# A lower bound from sets of anticommuting Pauli strings: 4 electrons in 5 orbitals of vinyllithium

Vinyllithium (C₂H₃Li, SMILES [Li]C=C, with its heavy atoms numbered from the left). Bond lengths in Å: Li–C2 1.88; C2–H4 1.09. We keep 4 electrons in 5 atom-centred combinations of RHF/6-31G orbitals, and freeze the other 14. They are 1 = sp(C2→H4), 2 = s(H4), 3 = sp(Li→C2), 4 = sp(C2→Li), 5 = p(Li). Only the Coulomb integrals (pp|qq) and the larger exchange integrals (pq|pq) are kept, and the mean field of the others is included in h. Off-diagonal elements of h that are smaller than 20 millihartree are dropped.

H = Σ h_pq E_pq + ½ Σ (pq|rs) (E_pq E_rs − δ_qr E_ps), where E_pq = a†_p↑ a_q↑ + a†_p↓ a_q↓. It is defined by these rounded integrals, in units of 10 millihartree, with h_pq = h_qp and (pq|rs) = (qp|rs) = (rs|pq). Any others are zero.
h11 = −186, h22 = −141, h33 = −83, h44 = −181, h55 = −66, h12 = −41, h13 = −2, h14 = −8, h23 = −10, h34 = −15
(11|11) = 80, (11|22) = 49, (11|33) = 26, (11|44) = 57, (11|55) = 19, (22|22) = 82, (22|33) = 21, (22|44) = 34, (22|55) = 15, (33|33) = 25, (33|44) = 28, (33|55) = 20, (44|44) = 68, (44|55) = 21, (55|55) = 21
(14|14) = 5, (35|35) = 3

Proved bounds are rounded outwards, and the gaps between them come from the printed numbers. Means, estimates and other approximate numbers below are rounded one at a time, so a list of them can miss its exact total in the last digit, and one that shows as zero may just be small. The bounds and gains that are used to compare choices come from unrounded coefficients, so a proof with rounded ones can differ from them. Choices that are combined are tuned again together, so their gains do not simply add.

The aim is to bound the lowest energy E with two up and two down electrons from below, mainly by using which terms of H anticommute.

## Pauli strings

Give each spin orbital a qubit, and write a string as its 5 up qubits, a dot and its 5 down qubits. The Jordan–Wigner mapping turns an occupation into (1 − Z)/2, and a hop a†_p a_q + a†_q a_p into (XZ…ZX + YZ…ZY)/2, running from p to q. With fixed numbers of up and down electrons, exchanging X and Y in a half that has an even number of each, as all of ours do, leaves a string's mean unchanged, and so does exchanging the two halves, in a ground state that is even or odd under reversing all spins. So we may add up the coefficients of such equivalent strings, and later use whichever of them is convenient. Then E is the mean, in that ground state, of
−302 − 2.5 ZIIII·IIIII − 19 IZIII·IIIII − 23 IIZII·IIIII + 9.5 IIIZI·IIIII − 18 IIIIZ·IIIII + 24.5 ZZIII·IIIII + 13 ZIZII·IIIII + 26 ZIIZI·IIIII + 9.5 ZIIIZ·IIIII + 20 ZIIII·ZIIII + 24.5 ZIIII·IZIII + 13 ZIIII·IIZII + 28.5 ZIIII·IIIZI + 9.5 ZIIII·IIIIZ + 10.5 IZZII·IIIII + 17 IZIZI·IIIII + 7.5 IZIIZ·IIIII + 20.5 IZIII·IZIII + 10.5 IZIII·IIZII + 17 IZIII·IIIZI + 7.5 IZIII·IIIIZ + 14 IIZZI·IIIII + 8.5 IIZIZ·IIIII + 6.25 IIZII·IIZII + 14 IIZII·IIIZI + 10 IIZII·IIIIZ + 10.5 IIIZZ·IIIII + 17 IIIZI·IIIZI + 10.5 IIIZI·IIIIZ + 5.25 IIIIZ·IIIIZ − 82 XXIII·IIIII − 4 XZXII·IIIII − 16 XZZXI·IIIII − 20 IXXII·IIIII − 30 IIXXI·IIIII + 5 XZZXI·XZZXI + 3 IIXZX·IIXZX

Each string P has P² = 1, so 1 ± P = (1 ± P)²/2 is a square. Bounding every string by itself gives E ≥ −302 − 587 = −889.

## A trial state

H is small enough to diagonalize numerically, so we use the ground state and its energy to choose a short trial state, allowing up to nine configurations and 36 determinants in all. For an upper bound, mix these configurations, where |↑↓020⟩ means a†_1↑ a†_2↓ a†_4↑ a†_4↓ acting on the vacuum, and so on:
φ1 = |↑↓020⟩ − |↓↑020⟩
φ2 = |20020⟩
φ3 = |02020⟩
φ4 = |↑↓↑↓0⟩ − |↑↓↓↑0⟩ − |↓↑↑↓0⟩ + |↓↑↓↑0⟩
φ5 = |20↑↓0⟩ − |20↓↑0⟩
φ6 = |02↑↓0⟩ − |02↓↑0⟩
φ7 = |↑↓200⟩ − |↓↑200⟩
φ8 = |20200⟩
φ9 = |02200⟩
The determinant |↑↓020⟩ has the energy −186 − 141 − 2·181 + 68 + 49 + 2·57 + 2·34 − 5 = −395. By the Slater–Condon rules, the lower triangle of ⟨φi|H + 395|φj⟩ is
φ1: 0
φ2: −82, 27
φ3: −82, 0, 37
φ4: −60, 0, 0, 66
φ5: 0, −30, 0, −164, 56
φ6: 0, 0, −30, −164, 0, 138
φ7: 0, 0, 0, −60, 0, 0, 140
φ8: 0, 0, 0, 0, −30, 0, −82, 66
φ9: 0, 0, 0, 0, 0, −30, −82, 0, 138
Take ψ = 50 φ1 + 44 φ2 + 38 φ3 + 28 φ4 + 28 φ5 + 19 φ6 + 10 φ7 + 11 φ8 + 6 φ9. Then ⟨ψ|H + 395|ψ⟩ = −1197968 and ⟨ψ|ψ⟩ = 14163, so E ≤ −395 − 1197968/14163 ≤ −479.58.

## Using the numbers of electrons

A term c P wastes |c| + c ⟨P⟩, which we work out, like the later slacks and sums of squares, from unrounded means. In ψ, the strings with only Z waste about 353.6, because they can't all take their best signs at once, and the others waste 55.8. But the numbers of electrons are fixed, so
M↑ = −1 + ZIIII·IIIII + IZIII·IIIII + IIZII·IIIII + IIIZI·IIIII + IIIIZ·IIIII
is zero. So we can add ½ (M B + B M) for any B, which is the product M B without the pairs of strings that anticommute. Each string in B adds its coefficient to all its products with a single Z, so it can reduce several of them at once. We can also subtract a product (1 ± P)(1 ± P′) of commuting strings, which is a square, and wastes little if one factor nearly vanishes in ψ. We let B have a constant, each single Z and each hop with a nonzero (pq|rr), and allow every product in which P and P′ are single Z, or are ZZ that share a Z. We expect good multiples to cancel the strings whose signs are wrong for ψ, and to leave large ones with the right sign, as the next step will need those. To find the multiples, we don't use ψ, but look ahead, and tune them for a high bound together with sets of anticommuting strings of any size, with a small penalty on the products. We keep those multiples throughout, though others may suit single strings or pairs better. With multiples that were tuned numerically, together with anticommuting sets, adding
M↑ (−4.5 − 6.75 ZIIII·IIIII − 4.75 IZIII·IIIII − 5.75 IIZII·IIIII − 7.75 IIIZI·IIIII − 2.75 IIIIZ·IIIII − 14.25 IIIII·ZIIII − 7.5 IIIII·IZIII − 4.5 IIIII·IIZII − 9.5 IIIII·IIIZI − IIIII·IIIIZ)
and subtracting
6.25(1 + ZIIII·IIIII)(1 + IIIZI·IIIII) + 5.75(1 + ZIIII·IIIII)(1 − IIIII·IIIIZ) + 3(1 − IZIII·IIIII)(1 − IIIII·IZIII) + 1.75(1 − IIZII·IIIII)(1 − IIIII·IIZII) + 4.5(1 − IIZII·IIIII)(1 − IIIII·IIIIZ) + 7(1 + IIIZI·IIIII)(1 + IIIII·IIIZI) + 4.25(1 − IIIIZ·IIIII)(1 − IIIII·IIIIZ) + 4.5(1 + ZZIII·IIIII)(1 + ZIIZI·IIIII) + 2.75(1 + ZZIII·IIIII)(1 + ZIIII·IZIII) + 1.5(1 + ZZIII·IIIII)(1 − ZIIII·IIZII) + 0.5(1 + ZIZII·IIIII)(1 + ZIIZI·IIIII) + 0.25(1 + ZIIZI·IIIII)(1 + ZIIII·IIIZI)
leaves the constant −367.25 and these strings.

| string | coefficient | mean in ψ |
| --- | --- | --- |
| ZIIII·IIIII | 2 | −0.10 |
| IZIII·IIIII | −5.25 | 0.10 |
| IIZII·IIIII | −9.25 | 0.57 |
| IIIZI·IIIII | 2 | −0.57 |
| ZZIII·IIIII | 4.25 | −1.00 |
| ZIIII·ZIIII | 5.75 | −0.18 |
| ZIIII·IIZII | −4.25 | −0.03 |
| ZIIII·IIIZI | 4.5 | 0.03 |
| IZIII·IZIII | 7.25 | −0.18 |
| IZIII·IIIIZ | −1 | 0.10 |
| IIIZI·IIIZI | 0.25 | 0.23 |
| XXIII·IIIII | −82 | 0.97 |
| XZXII·IIIII | −4 | 0.00 |
| XZZXI·IIIII | −16 | 0.00 |
| IXXII·IIIII | −20 | 0.00 |
| IIXXI·IIIII | −30 | 0.81 |
| XZZXI·XZZXI | 5 | 0.00 |
| IIXZX·IIXZX | 3 | 0.00 |

The products waste about 5.3. Now the strings with only Z waste about 32.3 and the others 55.8, and bounding each by itself gives E ≥ −367.25 − 205.75 = −573.

## Pairs of anticommuting strings

Two strings anticommute when the number of places at which they have different letters, neither of them I, is odd. If all the strings in A = Σ c P anticommute with each other, their cross terms cancel and A² = Σ c². So for any r ≥ √(Σ c²), r + A ≥ (r + A)²/2r ≥ 0, and the whole set costs r in place of Σ |c|. We take r to be that root, rounded up. A small term x that joins a large term z then adds only about x²/2z. So we expect a string whose mean is small to do best with a partner that is large and already has the right sign. A large string can be divided among several sets, and it is best divided in proportion to the sizes of its partners.

Searching numerically through the 52 inequivalent pairs for the best bound, and then dropping any that add little, gives these.

| set | r | slack in ψ |
| --- | --- | --- |
| 2 ZIIII·IIIII − 2.7 XXIII·IIIII | 3.37 | 0.54 |
| −5.25 IZIII·IIIII − 7.1 XXIII·IIIII | 8.84 | 1.39 |
| 5.75 ZIIII·ZIIII − 7.7 XXIII·IIIII | 9.62 | 1.10 |
| −4.25 ZIIII·IIZII − 5.7 XXIII·IIIII | 7.12 | 1.69 |
| 4.5 ZIIII·IIIZI − 6.1 XXIII·IIIII | 7.59 | 1.77 |
| 7.25 IZIII·IZIII − 9.8 XXIII·IIIII | 12.2 | 1.36 |
| −5.4 XXIII·IIIII − 4 XZXII·IIIII | 6.73 | 1.47 |
| −21.4 XXIII·IIIII − 16 XZZXI·IIIII | 26.73 | 5.87 |
| −16.1 XXIII·IIIII − 12 IYYII·IIIII | 20.09 | 4.40 |
| 2 IIIZI·IIIII − 2.7 IIXXI·IIIII | 3.37 | 0.05 |
| −9.25 IIZII·IIIII − 12.5 IIYYI·IIIII | 15.56 | 0.20 |
| −8 IXXII·IIIII − 10.8 IIYYI·IIIII | 13.45 | 4.70 |
| 4.25 ZZIII·IIIII + 5 XZZXI·XZZXI | 6.57 | 2.32 |
| −4 IIYYI·IIIII + 3 IIYZY·IIXZX | 5 | 1.76 |

That leaves, outside any set,
−IZIII·IIIIZ + 0.25 IIIZI·IIIZI
whose sizes add up to 1.25, with a slack of about 1.21 in ψ.
Hence E ≥ −367.25 − 3.37 − 8.84 − 9.62 − 7.12 − 7.59 − 12.2 − 6.73 − 26.73 − 20.09 − 3.37 − 15.56 − 13.45 − 6.57 − 5 − 1.25 = −514.74.

## Larger sets

The same square shows that the means of anticommuting strings obey the uncertainty relation Σ ⟨P⟩² ≤ 1. The bound above, with its best shares, would be reached if each string had the mean −c/r of its set, or ±1 outside any set. A larger set can help only if those means break the relation. Repeat the numerical search, with sets of any size. Its result includes nine larger sets. The table has the three with the largest r, and for comparison four random sets, cut to their three largest strings. The last column is what each would add alone to the pairs' bound (computed, not proved).

| source | strings | means that reach the bound | their sum of squares | the same sum in ψ | gain |
| --- | --- | --- | --- | --- | --- |
| the search | IIZII·IIIII, XZXII·IIIII, IXXII·IIIII, IIYYI·IIIII, IIYZY·IIXZX | 0.60, 0.60, 0.60, 0.80, −0.60 | 2.07 | 0.98 | 7.3 |
| the search | IZIII·IZIII, XXIII·IIIII, IYYII·IIIII | −0.60, 0.80, 0.60 | 1.36 | 0.98 | 3.2 |
| the search | ZIIII·ZIIII, XXIII·IIIII, XZXII·IIIII, XZZXI·IIIII | −0.60, 0.80, 0.60, 0.60 | 1.71 | 0.98 | 4.8 |
| random | ZZIII·IIIII, XZXII·IIIII, XZZXI·IIIII | −0.65, 0.60, 0.60 | 1.13 | 1.00 | 0.1 |
| random | ZIIII·IIZII, XXIII·IIIII, XZZXI·IIIII | 0.60, 0.80, 0.60 | 1.36 | 0.95 | 2.2 |
| random | ZIIII·IIZII, XXIII·IIIII, XZZXI·XZZXI | 0.60, 0.80, −0.76 | 1.58 | 0.95 | 1.3 |
| random | IZIII·IIIIZ, XXIII·IIIII, IYYII·IIIII | 1.00, 0.80, 0.60 | 2.00 | 0.96 | 1.0 |

In full, that search gives these sets.

| set | r | slack in ψ |
| --- | --- | --- |
| 4.25 ZZIII·IIIII − 0.2 XZXII·IIIII − 1.6 XZZXI·IIIII | 4.55 | 0.30 |
| 5.75 ZIIII·ZIIII − 18 XXIII·IIIII − 0.9 XZXII·IIIII − 6.8 XZZXI·IIIII | 20.11 | 1.55 |
| 4.5 ZIIII·IIIZI − 14.1 XXIII·IIIII − 0.7 XZXII·IIIII − 5.4 XZZXI·IIIII | 15.78 | 2.17 |
| −5.25 IZIII·IIIII − 14.2 XXIII·IIIII − 4.9 IYYII·IIIII | 15.92 | 1.55 |
| 7.25 IZIII·IZIII − 19.7 XXIII·IIIII − 6.7 IYYII·IIIII | 22.04 | 1.56 |
| 2 IIIZI·IIIII − 2.2 XZZXI·IIIII − 5.6 IIXXI·IIIII | 6.35 | 0.68 |
| 2 ZIIII·IIIII − 5.1 XXIII·IIIII − 0.3 XZXII·IIIII + 1.6 XZZXI·XZZXI | 5.72 | 0.55 |
| −4.25 ZIIII·IIZII − 10.9 XXIII·IIIII − 0.6 XZXII·IIIII + 3.4 XZZXI·XZZXI | 12.2 | 1.70 |
| −9.25 IIZII·IIIII − 1.3 XZXII·IIIII − 8.4 IXXII·IIIII − 24.4 IIYYI·IIIII + 3 IIYZY·IIXZX | 27.61 | 2.61 |

That leaves, outside any set,
−IZIII·IIIIZ + 0.25 IIIZI·IIIZI
whose sizes add up to 1.25, with a slack of about 1.21 in ψ.
Hence E ≥ −367.25 − 4.55 − 20.11 − 15.78 − 15.92 − 22.04 − 6.35 − 5.72 − 12.2 − 27.61 − 1.25 = −498.78.

## Result

So −498.78 ≤ E ≤ −479.58 is proved for this Hamiltonian. The window is 19.20 wide (about 192 millihartree). Diagonalizing in floating point gives E ≈ −480.47, which isn't part of the proof.

# The same method for 4 electrons in 5 orbitals of vinyllithium with its C2–H4 bond stretched to 1.45 Å

Vinyllithium (C₂H₃Li, SMILES [Li]C=C, with its heavy atoms numbered from the left), with its C2–H4 bond stretched from 1.09 to 1.45 Å. Bond lengths in Å: Li–C2 1.88. We keep 4 electrons in 5 atom-centred combinations of RHF/6-31G orbitals, and freeze the other 14. They are 1 = sp(C2→H4), 2 = s(H4), 3 = sp(Li→C2), 4 = sp(C2→Li), 5 = p(Li). Only the Coulomb integrals (pp|qq) and the larger exchange integrals (pq|pq) are kept, and the mean field of the others is included in h. Off-diagonal elements of h that are smaller than 20 millihartree are dropped.

H = Σ h_pq E_pq + ½ Σ (pq|rs) (E_pq E_rs − δ_qr E_ps), where E_pq = a†_p↑ a_q↑ + a†_p↓ a_q↓. It is defined by these rounded integrals, in units of 10 millihartree, with h_pq = h_qp and (pq|rs) = (qp|rs) = (rs|pq). Any others are zero.
h11 = −170, h22 = −132, h33 = −81, h44 = −177, h55 = −65, h12 = −24, h14 = −7, h23 = −8, h24 = −3, h34 = −16
(11|11) = 72, (11|22) = 40, (11|33) = 25, (11|44) = 56, (11|55) = 19, (22|22) = 73, (22|33) = 19, (22|44) = 29, (22|55) = 14, (33|33) = 24, (33|44) = 28, (33|55) = 20, (44|44) = 69, (44|55) = 21, (55|55) = 21
(14|14) = 6, (35|35) = 3

The aim is to bound the lowest energy E with two up and two down electrons from below, mainly by using which terms of H anticommute.

## Pauli strings

Give each spin orbital a qubit, and write a string as its 5 up qubits, a dot and its 5 down qubits. With fixed numbers of up and down electrons, exchanging X and Y in a half that has an even number of each, as all of ours do, leaves a string's mean unchanged, and so does exchanging the two halves, in a ground state that is even or odd under reversing all spins. So we may add up the coefficients of such equivalent strings, and later use whichever of them is convenient. Then E is the mean, in that ground state, of
−293.75 − 3 ZIIII·IIIII − 6.5 IZIII·IIIII − 21.5 IIZII·IIIII + 11.5 IIIZI·IIIII − 18 IIIIZ·IIIII + 20 ZZIII·IIIII + 12.5 ZIZII·IIIII + 25 ZIIZI·IIIII + 9.5 ZIIIZ·IIIII + 18 ZIIII·ZIIII + 20 ZIIII·IZIII + 12.5 ZIIII·IIZII + 28 ZIIII·IIIZI + 9.5 ZIIII·IIIIZ + 9.5 IZZII·IIIII + 14.5 IZIZI·IIIII + 7 IZIIZ·IIIII + 18.25 IZIII·IZIII + 9.5 IZIII·IIZII + 14.5 IZIII·IIIZI + 7 IZIII·IIIIZ + 14 IIZZI·IIIII + 8.5 IIZIZ·IIIII + 6 IIZII·IIZII + 14 IIZII·IIIZI + 10 IIZII·IIIIZ + 10.5 IIIZZ·IIIII + 17.25 IIIZI·IIIZI + 10.5 IIIZI·IIIIZ + 5.25 IIIIZ·IIIIZ − 48 XXIII·IIIII − 14 XZZXI·IIIII − 16 IXXII·IIIII − 6 IXZXI·IIIII − 32 IIXXI·IIIII + 6 XZZXI·XZZXI + 3 IIXZX·IIXZX

Bounding every string by itself gives E ≥ −293.75 − 516.75 = −810.5.

## A trial state

H is small enough to diagonalize numerically, so we use the ground state and its energy to choose a short trial state, allowing up to nine configurations and 36 determinants in all. For an upper bound, mix these configurations, where |↑↓020⟩ means a†_1↑ a†_2↓ a†_4↑ a†_4↓ acting on the vacuum, and so on:
φ1 = |↑↓020⟩ − |↓↑020⟩
φ2 = |02020⟩
φ3 = |20020⟩
φ4 = |↑↓↑↓0⟩ − |↑↓↓↑0⟩ − |↓↑↑↓0⟩ + |↓↑↓↑0⟩
φ5 = |20↑↓0⟩ − |20↓↑0⟩
φ6 = |02↑↓0⟩ − |02↓↑0⟩
φ7 = |↑↓200⟩ − |↓↑200⟩
φ8 = |20200⟩
φ9 = |02200⟩
The determinant |↑↓020⟩ has the energy −170 − 132 − 2·177 + 69 + 40 + 2·56 + 2·29 − 6 = −383. By the Slater–Condon rules, the lower triangle of ⟨φi|H + 383|φj⟩ is
φ1: 0
φ2: −48, 23
φ3: −48, 0, 42
φ4: −64, 0, 0, 68
φ5: 0, 0, −32, −96, 82
φ6: 0, −32, 0, −96, 0, 116
φ7: 0, 0, 0, −64, 0, 0, 142
φ8: 0, 0, 0, 0, −32, 0, −48, 77
φ9: 0, 0, 0, 0, 0, −32, −48, 0, 130
Take ψ = 50 φ1 + 40 φ2 + 33 φ3 + 28 φ4 + 21 φ5 + 19 φ6 + 10 φ7 + 9 φ8 + 6 φ9. Then ⟨ψ|H + 383|ψ⟩ = −668259 and ⟨ψ|ψ⟩ = 12746, so E ≤ −383 − 668259/12746 ≤ −435.42.

## Using the numbers of electrons

A term c P wastes |c| + c ⟨P⟩, which we work out, like the later slacks and sums of squares, from unrounded means. In ψ, the strings with only Z waste about 321.3, because they can't all take their best signs at once, and the others waste 53.8. But the numbers of electrons are fixed, so
M↑ = −1 + ZIIII·IIIII + IZIII·IIIII + IIZII·IIIII + IIIZI·IIIII + IIIIZ·IIIII
is zero. So we can add ½ (M B + B M) for any B, which is the product M B without the pairs of strings that anticommute. With multiples that were tuned numerically, together with anticommuting sets, adding
M↑ (−7.5 − 6.5 ZIIII·IIIII − 4 IZIII·IIIII − 5.5 IIZII·IIIII − 7.5 IIIZI·IIIII − 3 IIIIZ·IIIII − 13.25 IIIII·ZIIII − 6.75 IIIII·IZIII − 2.75 IIIII·IIZII − 11.25 IIIII·IIIZI − 0.25 IIIII·IIIIZ)
and subtracting
4.5(1 + ZIIII·IIIII)(1 + IIIZI·IIIII) + 0.75(1 + ZIIII·IIIII)(1 − IIIII·IIZII) + 4(1 + ZIIII·IIIII)(1 − IIIII·IIIIZ) + 1.5(1 − IZIII·IIIII)(1 − IIIII·IZIII) + 3.25(1 − IIZII·IIIII)(1 − IIIII·IIZII) + 7(1 − IIZII·IIIII)(1 − IIIII·IIIIZ) + 5.25(1 + IIIZI·IIIII)(1 + IIIII·IIIZI) + (1 + IIIZI·IIIII)(1 − IIIII·IIIIZ) + 5(1 − IIIIZ·IIIII)(1 − IIIII·IIIIZ) + 3(1 + ZZIII·IIIII)(1 + ZIIZI·IIIII) + 0.5(1 + ZIZII·IIIII)(1 + ZIIZI·IIIII) + 2.25(1 + ZIIZI·IIIII)(1 + ZIIII·ZIIII) + 0.75(1 + ZIIZI·IIIII)(1 + ZIIII·IIIZI)
leaves the constant −351.5 and these strings.

| string | coefficient | mean in ψ |
| --- | --- | --- |
| IZIII·IIIII | −0.25 | −0.02 |
| IIZII·IIIII | −6.5 | 0.58 |
| IIIZI·IIIII | 6.75 | −0.58 |
| IIIIZ·IIIII | −0.25 | 1.00 |
| ZZIII·IIIII | 6.5 | −1.00 |
| ZIIII·ZIIII | 2.5 | −0.31 |
| ZIIII·IIZII | −2.75 | 0.04 |
| ZIIII·IIIZI | 0.5 | −0.04 |
| IZIII·IZIII | 10 | −0.31 |
| IZIII·IIIZI | −3.5 | 0.04 |
| IIZZI·IIIII | 0.5 | −1.00 |
| XXIII·IIIII | −48 | 0.95 |
| XZZXI·IIIII | −14 | 0.00 |
| IXXII·IIIII | −16 | 0.00 |
| IXZXI·IIIII | −6 | 0.00 |
| IIXXI·IIIII | −32 | 0.80 |
| XZZXI·XZZXI | 6 | 0.00 |
| IIXZX·IIXZX | 3 | 0.00 |

The products waste about 6.3. Now the strings with only Z waste about 20.9 and the others 53.8, and bounding each by itself gives E ≥ −351.5 − 165 = −516.5.

## Pairs of anticommuting strings

Searching numerically through the 54 inequivalent pairs for the best bound, and then dropping any that add little, gives these.

| set | r | slack in ψ |
| --- | --- | --- |
| 2.5 ZIIII·ZIIII − 2.8 XXIII·IIIII | 3.76 | 0.34 |
| −2.75 ZIIII·IIZII − 3.1 XXIII·IIIII | 4.15 | 1.09 |
| 10 IZIII·IZIII − 11.2 XXIII·IIIII | 15.02 | 1.33 |
| −3.5 IZIII·IIIZI − 3.9 XXIII·IIIII | 5.25 | 1.40 |
| 6.5 ZZIII·IIIII − 5.8 XZZXI·IIIII | 8.72 | 2.22 |
| −9.2 XXIII·IIIII − 8.2 XZZXI·IIIII | 12.33 | 3.61 |
| −17.8 XXIII·IIIII − 16 IYYII·IIIII | 23.94 | 7.07 |
| 6.75 IIIZI·IIIII − 7.6 IIXXI·IIIII | 10.17 | 0.16 |
| −6 IXZXI·IIIII − 6.8 IIXXI·IIIII | 9.07 | 3.61 |
| −6.5 IIZII·IIIII − 7.4 IIYYI·IIIII | 9.85 | 0.15 |
| −6.8 IIXXI·IIIII + 6 XZZXI·XZZXI | 9.07 | 3.61 |
| −3.4 IIYYI·IIIII + 3 IIYZY·IIXZX | 4.54 | 1.81 |

That leaves, outside any set,
−0.25 IZIII·IIIII − 0.25 IIIIZ·IIIII + 0.5 ZIIII·IIIZI + 0.5 IIZZI·IIIII
whose sizes add up to 1.5, with a slack of about 0.73 in ψ.
Hence E ≥ −351.5 − 3.76 − 4.15 − 15.02 − 5.25 − 8.72 − 12.33 − 23.94 − 10.17 − 9.07 − 9.85 − 9.07 − 4.54 − 1.5 = −468.87.

## Larger sets

Repeat the numerical search, with sets of any size. Its result includes seven larger sets. The table has the three with the largest r, and for comparison four random sets, cut to their three largest strings. The last column is what each would add alone to the pairs' bound (computed, not proved).

| source | strings | means that reach the bound | their sum of squares | the same sum in ψ | gain |
| --- | --- | --- | --- | --- | --- |
| the search | IZIII·IZIII, XXIII·IIIII, IYYII·IIIII, IYZYI·IIIII | −0.67, 0.75, 0.67, 0.66 | 1.88 | 0.99 | 7.7 |
| the search | IIIZI·IIIII, XZZXI·IIIII, IXZXI·IIIII, IIXXI·IIIII | −0.66, 0.67, 0.66, 0.75 | 1.88 | 0.98 | 5.8 |
| the search | IIZII·IIIII, IXXII·IIIII, IIYYI·IIIII, IIYZY·IIXZX | 0.66, 0.67, 0.75, −0.66 | 1.88 | 0.98 | 4.4 |
| random | ZIIII·ZIIII, XXIII·IIIII, XZZXI·IIIII | −0.67, 0.75, 0.67 | 1.44 | 0.99 | 1.4 |
| random | XXIII·IIIII, IYYII·IIIII, IYZYI·IIIII | 0.75, 0.67, 0.66 | 1.44 | 0.90 | 3.0 |
| random | IIIII·XZZXI, IIIII·IXZXI, IIIII·IIXXI | 0.67, 0.66, 0.75 | 1.44 | 0.64 | 2.3 |
| random | IIIII·IXXII, IIIII·IIYYI, IIXZX·IIYZY | 0.67, 0.75, −0.66 | 1.44 | 0.64 | 1.3 |

In full, that search gives these sets.

| set | r | slack in ψ |
| --- | --- | --- |
| 2.5 ZIIII·ZIIII − 7.3 XXIII·IIIII − 3.3 XZZXI·IIIII | 8.4 | 0.71 |
| 6.5 ZZIII·IIIII − 2.8 XZZXI·IIIII − 0.8 IXZXI·IIIII | 7.13 | 0.63 |
| 10 IZIII·IZIII − 25.5 XXIII·IIIII − 10 IYYII·IIIII − 3.1 IYZYI·IIIII | 29.33 | 2.08 |
| 6.75 IIIZI·IIIII − 7.9 XZZXI·IIIII − 2.1 IXZXI·IIIII − 17 IIXXI·IIIII | 20.04 | 2.49 |
| −2.75 ZIIII·IIZII − 6.7 XXIII·IIIII + 2.6 XZZXI·XZZXI | 7.7 | 1.23 |
| −3.5 IZIII·IIIZI − 8.5 XXIII·IIIII + 3.4 XZZXI·XZZXI | 9.81 | 1.60 |
| −6.5 IIZII·IIIII − 6 IXXII·IIIII − 15 IIYYI·IIIII + 3 IIYZY·IIXZX | 17.68 | 1.88 |

That leaves, outside any set,
−0.25 IZIII·IIIII − 0.25 IIIIZ·IIIII + 0.5 ZIIII·IIIZI + 0.5 IIZZI·IIIII
whose sizes add up to 1.5, with a slack of about 0.73 in ψ.
Hence E ≥ −351.5 − 8.4 − 7.13 − 29.33 − 20.04 − 7.7 − 9.81 − 17.68 − 1.5 = −453.09.

## Result

So −453.09 ≤ E ≤ −435.42 is proved for this Hamiltonian. The window is 17.67 wide (about 177 millihartree). Diagonalizing in floating point gives E ≈ −435.74, which isn't part of the proof.

# The same method for 4 electrons in 5 orbitals of vinyllithium with its C2–H4 bond stretched to 2.00 Å

Vinyllithium (C₂H₃Li, SMILES [Li]C=C, with its heavy atoms numbered from the left), with its C2–H4 bond stretched from 1.09 to 2.00 Å. Bond lengths in Å: Li–C2 1.88. We keep 4 electrons in 5 atom-centred combinations of RHF/6-31G orbitals, and freeze the other 14. They are 1 = sp(C2→H4), 2 = s(H4), 3 = sp(Li→C2), 4 = sp(C2→Li), 5 = p(Li). Only the Coulomb integrals (pp|qq) and the larger exchange integrals (pq|pq) are kept, and the mean field of the others is included in h.

H = Σ h_pq E_pq + ½ Σ (pq|rs) (E_pq E_rs − δ_qr E_ps), where E_pq = a†_p↑ a_q↑ + a†_p↓ a_q↓. It is defined by these rounded integrals, in units of 10 millihartree, with h_pq = h_qp and (pq|rs) = (qp|rs) = (rs|pq). Any others are zero.
h11 = −152, h22 = −116, h33 = −78, h44 = −171, h55 = −63, h12 = −13, h14 = −5, h23 = −7, h24 = −2, h34 = −17
(11|11) = 63, (11|22) = 30, (11|33) = 25, (11|44) = 55, (11|55) = 19, (22|22) = 63, (22|33) = 18, (22|44) = 24, (22|55) = 13, (33|33) = 24, (33|44) = 28, (33|55) = 20, (44|44) = 70, (44|55) = 21, (55|55) = 21
(14|14) = 7, (35|35) = 3

The aim is to bound the lowest energy E with two up and two down electrons from below, mainly by using which terms of H anticommute.

## Pauli strings

Give each spin orbital a qubit, and write a string as its 5 up qubits, a dot and its 5 down qubits. With fixed numbers of up and down electrons, exchanging X and Y in a half that has an even number of each, as all of ours do, leaves a string's mean unchanged, and so does exchanging the two halves, in a ground state that is even or odd under reversing all spins. So we may add up the coefficients of such equivalent strings, and later use whichever of them is convenient. Then E is the mean, in that ground state, of
−271.75 − 5 ZIIII·IIIII − 0.5 IZIII·IIIII − 23.5 IIZII·IIIII + 11.5 IIIZI·IIIII − 19 IIIIZ·IIIII + 15 ZZIII·IIIII + 12.5 ZIZII·IIIII + 24 ZIIZI·IIIII + 9.5 ZIIIZ·IIIII + 15.75 ZIIII·ZIIII + 15 ZIIII·IZIII + 12.5 ZIIII·IIZII + 27.5 ZIIII·IIIZI + 9.5 ZIIII·IIIIZ + 9 IZZII·IIIII + 12 IZIZI·IIIII + 6.5 IZIIZ·IIIII + 15.75 IZIII·IZIII + 9 IZIII·IIZII + 12 IZIII·IIIZI + 6.5 IZIII·IIIIZ + 14 IIZZI·IIIII + 8.5 IIZIZ·IIIII + 6 IIZII·IIZII + 14 IIZII·IIIZI + 10 IIZII·IIIIZ + 10.5 IIIZZ·IIIII + 17.5 IIIZI·IIIZI + 10.5 IIIZI·IIIIZ + 5.25 IIIIZ·IIIIZ − 26 XXIII·IIIII − 10 XZZXI·IIIII − 14 IXXII·IIIII − 4 IXZXI·IIIII − 34 IIXXI·IIIII + 7 XZZXI·XZZXI + 3 IIXZX·IIXZX

Bounding every string by itself gives E ≥ −271.75 − 465.75 = −737.5.

## A trial state

H is small enough to diagonalize numerically, so we use the ground state and its energy to choose a short trial state, allowing up to nine configurations and 36 determinants in all. For an upper bound, mix these configurations, where |↑↓020⟩ means a†_1↑ a†_2↓ a†_4↑ a†_4↓ acting on the vacuum, and so on:
φ1 = |↑↓020⟩ − |↓↑020⟩
φ2 = |↑↓↑↓0⟩ − |↑↓↓↑0⟩ − |↓↑↑↓0⟩ + |↓↑↓↑0⟩
φ3 = |02020⟩
φ4 = |02↑↓0⟩ − |02↓↑0⟩
φ5 = |20020⟩
φ6 = |20↑↓0⟩ − |20↓↑0⟩
φ7 = |↑↓200⟩ − |↓↑200⟩
φ8 = |20200⟩
φ9 = |02200⟩
The determinant |↑↓020⟩ has the energy −152 − 116 − 2·171 + 70 + 30 + 2·55 + 2·24 − 7 = −359. By the Slater–Condon rules, the lower triangle of ⟨φi|H + 359|φj⟩ is
φ1: 0
φ2: −68, 74
φ3: −26, 0, 14
φ4: 0, −52, −34, 106
φ5: −26, 0, 0, 0, 52
φ6: 0, −52, 0, 0, −34, 100
φ7: 0, −68, 0, 0, 0, 0, 150
φ8: 0, 0, 0, 0, 0, −34, −26, 86
φ9: 0, 0, 0, −34, 0, 0, −26, 0, 130
Take ψ = 50 φ1 + 27 φ2 + 39 φ3 + 17 φ4 + 21 φ5 + 14 φ6 + 10 φ7 + 6 φ8 + 5 φ9. Then ⟨ψ|H + 359|ψ⟩ = −375904 and ⟨ψ|ψ⟩ = 11109, so E ≤ −359 − 375904/11109 ≤ −392.83.

## Using the numbers of electrons

A term c P wastes |c| + c ⟨P⟩, which we work out, like the later slacks and sums of squares, from unrounded means. In ψ, the strings with only Z waste about 295.8, because they can't all take their best signs at once, and the others waste 48.9. But the numbers of electrons are fixed, so
M↑ = −1 + ZIIII·IIIII + IZIII·IIIII + IIZII·IIIII + IIIZI·IIIII + IIIIZ·IIIII
is zero. So we can add ½ (M B + B M) for any B, which is the product M B without the pairs of strings that anticommute. With multiples that were tuned numerically, together with anticommuting sets, adding
M↑ (−10.75 − 6.5 ZIIII·IIIII − 3.5 IZIII·IIIII − 5.5 IIZII·IIIII − 7.5 IIIZI·IIIII − 3 IIIIZ·IIIII − 11.75 IIIII·ZIIII − 7.75 IIIII·IZIII − 1.5 IIIII·IIZII − 12.5 IIIII·IIIZI + 1.25 IIIII·IIIIZ)
and subtracting
0.75(1 + ZIIII·IIIII)(1 + IIIZI·IIIII) + 0.75(1 + ZIIII·IIIII)(1 − IIIII·IIZII) + (1 + ZIIII·IIIII)(1 − IIIII·IIIIZ) + 4.5(1 − IIZII·IIIII)(1 − IIIII·IIZII) + 9.75(1 − IIZII·IIIII)(1 − IIIII·IIIIZ) + 5(1 + IIIZI·IIIII)(1 + IIIII·IIIZI) + 0.75(1 + IIIZI·IIIII)(1 − IIIII·IIIIZ) + 6.5(1 − IIIIZ·IIIII)(1 − IIIII·IIIIZ) + (1 + ZZIII·IIIII)(1 + ZIIZI·IIIII) + 0.5(1 + ZIZII·IIIII)(1 + ZIIZI·IIIII) + 3.25(1 + ZIIZI·IIIII)(1 + ZIIII·ZIIII) + 4.5(1 + ZIIZI·IIIII)(1 − ZIIII·IZIII) + 0.25(1 − IZIII·IIZII)(1 − IZIII·IIIZI)
leaves the constant −325.5 and these strings.

| string | coefficient | mean in ψ |
| --- | --- | --- |
| IIZII·IIIII | −7.75 | 0.60 |
| IIIZI·IIIII | 9.25 | −0.60 |
| IIIIZ·IIIII | −3.5 | 1.00 |
| ZZIII·IIIII | 4 | −1.00 |
| ZIIII·ZIIII | 0.75 | −0.46 |
| IZIII·IZIII | 8 | −0.46 |
| IZIII·IIIZI | −3.5 | 0.10 |
| IIZZI·IIIII | 0.25 | −1.00 |
| XXIII·IIIII | −26 | 0.86 |
| XZZXI·IIIII | −10 | 0.00 |
| IXXII·IIIII | −14 | 0.00 |
| IXZXI·IIIII | −4 | 0.00 |
| IIXXI·IIIII | −34 | 0.79 |
| XZZXI·XZZXI | 7 | 0.00 |
| IIXZX·IIXZX | 3 | 0.00 |

The products waste about 4.2. Now the strings with only Z waste about 14.6 and the others 48.9, and bounding each by itself gives E ≥ −325.5 − 135 = −460.5.

## Pairs of anticommuting strings

Searching numerically through the 41 inequivalent pairs for the best bound, and then dropping any that add little, gives these.

| set | r | slack in ψ |
| --- | --- | --- |
| 8 IZIII·IZIII − 8.2 XXIII·IIIII | 11.46 | 0.71 |
| −3.5 IZIII·IIIZI − 3.6 XXIII·IIIII | 5.03 | 1.59 |
| −10.1 XXIII·IIIII − 10 XZZXI·IIIII | 14.22 | 5.52 |
| −4.1 XXIII·IIIII − 4 IYZYI·IIIII | 5.73 | 2.20 |
| 9.25 IIIZI·IIIII − 10.1 IIXXI·IIIII | 13.7 | 0.18 |
| −7.75 IIZII·IIIII − 8.5 IIYYI·IIIII | 11.51 | 0.15 |
| −14 IXXII·IIIII − 15.4 IIYYI·IIIII | 20.82 | 8.72 |
| 4 ZZIII·IIIII + 7 XZZXI·XZZXI | 8.07 | 4.07 |
| −3.5 IIIIZ·IIIII + 3 IIXZX·IIXZX | 4.61 | 1.11 |

That leaves, outside any set,
0.75 ZIIII·ZIIII + 0.25 IIZZI·IIIII
whose sizes add up to 1, with a slack of about 0.40 in ψ.
Hence E ≥ −325.5 − 11.46 − 5.03 − 14.22 − 5.73 − 13.7 − 11.51 − 20.82 − 8.07 − 4.61 − 1 = −421.65.

## Larger sets

Repeat the numerical search, with sets of any size. Its result includes five larger sets. The table has the three with the largest r, and for comparison four random sets, cut to their three largest strings. The last column is what each would add alone to the pairs' bound (computed, not proved).

| source | strings | means that reach the bound | their sum of squares | the same sum in ψ | gain |
| --- | --- | --- | --- | --- | --- |
| the search | IIIZI·IIIII, XZZXI·IIIII, IXZXI·IIIII, IIXXI·IIIII | −0.67, 0.70, 0.70, 0.74 | 1.98 | 0.98 | 4.6 |
| the search | IZIII·IZIII, XXIII·IIIII, IYYII·IIIII, IYZYI·IIIII | −0.70, 0.71, 0.67, 0.70 | 1.94 | 0.95 | 5.0 |
| the search | IIZII·IIIII, IXXII·IIIII, IIYYI·IIIII, IIYZY·IIXZX | 0.67, 0.67, 0.74, −0.65 | 1.88 | 0.98 | 4.6 |
| random | ZIIII·ZIIII, XXIII·IIIII, XZZXI·IIIII | −1.00, 0.71, 0.70 | 2.00 | 0.95 | 0.7 |
| random | IIZZI·IIIII, IXXII·IIIII, IXZXI·IIIII | −1.00, 0.67, 0.70 | 1.94 | 1.00 | 0.2 |
| random | XXIII·IIIII, IYYII·IIIII, IYZYI·IIIII | 0.71, 0.67, 0.70 | 1.45 | 0.74 | 1.5 |
| random | IIIII·IXZXI, IIIII·IIXXI, XZZXI·XZZXI | 0.70, 0.74, −0.87 | 1.79 | 0.62 | 1.8 |

In full, that search gives these sets.

| set | r | slack in ψ |
| --- | --- | --- |
| 8 IZIII·IZIII − 16.7 XXIII·IIIII − 7.3 IYYII·IIIII − 1.7 IYZYI·IIIII | 19.98 | 1.91 |
| 9.25 IIIZI·IIIII − 10 XZZXI·IIIII − 1.9 IXZXI·IIIII − 19.2 IIXXI·IIIII | 23.62 | 2.95 |
| −3.5 IZIII·IIIZI − 9.3 XXIII·IIIII + 5 XZZXI·XZZXI | 11.13 | 2.78 |
| 4 ZZIII·IIIII − 0.4 IXZXI·IIIII + 2 XZZXI·XZZXI | 4.49 | 0.49 |
| −7.75 IIZII·IIIII − 6.7 IXXII·IIIII − 14.8 IIYYI·IIIII + 3 IIYZY·IIXZX | 18.25 | 1.94 |

That leaves, outside any set,
−3.5 IIIIZ·IIIII + 0.75 ZIIII·ZIIII + 0.25 IIZZI·IIIII
whose sizes add up to 4.5, with a slack of about 0.40 in ψ.
Hence E ≥ −325.5 − 19.98 − 23.62 − 11.13 − 4.49 − 18.25 − 4.5 = −407.47.

## Result

So −407.47 ≤ E ≤ −392.83 is proved for this Hamiltonian. The window is 14.64 wide (about 146 millihartree). Diagonalizing in floating point gives E ≈ −393.50, which isn't part of the proof.